An electron outside a charged metal sphere

The sphere has radius a = 7 and charge 1, and the electron has ℓ = 4. At height z, with the centrifugal term included, v = 0.25/z − 0.25/(z + 14) − 13.5/(z + 7)² + 1/(z + 7). In atomic units H = −½ d²/dz² + V on the continuum z > 0, with a hard wall at 0 and V = −v. Enclose E, the second level.

Bounds are rounded outwards (lower ones down, upper ones up). Gaps come from the printed numbers.

Near 0, v ≈ 0.25/z − 59/392, and far out v ≈ 1/(z + 7) − 10/(z + 7)² + 171.5/(z + 7)⁴.

Some values, each from the unrounded v:
z | z·v | V
1 | 0.147 | −0.147
3 | 0.101 | −0.0336
8 | 0.212 | −0.0266
20 | 0.473 | −0.0237
30 | 0.595 | −0.0198
50 | 0.724 | −0.0145
80 | 0.814 | −0.0102
200 | 0.920 | −0.00460

Temple's E ≥ ⟨H⟩ − variance/(ρ − ⟨H⟩) needs a floor ρ under all but two levels. Counting nodes in a staircase below V gives ρ = −0.01111.

Lehmann's and Ritz's bounds from z (1 + (α − 0.25)z)exp(−αz), with a geometric sequence of α chosen afresh in each row. The moments (uncertified) are Ritz's, and the variance is that of the mixture with the highest Temple bound. Gaps are relative to the binding at the best upper bound.
functions | first α | ratio | ⟨z⟩ | ⟨v⟩ | variance | lower | upper | gap/binding | seconds, given the α
2 | 0.064 | 1.3 | 61.6 | 0.0135 | 1.2e-5 | −0.0182 | −0.0115 | 0.45 | 0.01
3 | 0.11 | 1.5 | 31.8 | 0.0200 | 1.7e-6 | −0.01522 | −0.01473 | 0.033 | 0.01
4 | 0.1 | 1.5 | 35.2 | 0.0190 | 8.4e-7 | −0.01497 | −0.01474 | 0.016 | 0.01
6 | 0.06 | 1.5 | 33.5 | 0.0194 | 4.1e-7 | −0.014807 | −0.014781 | 0.0018 | 0.02
9 | 0.09 | 1.3 | 33.3 | 0.0194 | 2.9e-9 | −0.01479227 | −0.01479181 | 3.1e-5 | 0.03
13 | 0.09 | 1.2 | 33.3 | 0.0194 | 4.7e-12 | −0.0147919815 | −0.0147919802 | 8.8e-8 | 0.06

So −0.0147919815 ≤ E ≤ −0.0147919802. Half of the variance comes from z < 27 with two functions, and from z < 33 with 13. The state is bound by about 403 meV, 1.8 nm above the wall on average.

Varying a:
a | lower | upper
2.45 | −0.013916 | −0.013914
4.9 | −0.014141 | −0.014139
7 | −0.014792 | −0.014791
9.8 | −0.015912 | −0.015910
19.6 | −0.015626 | −0.015625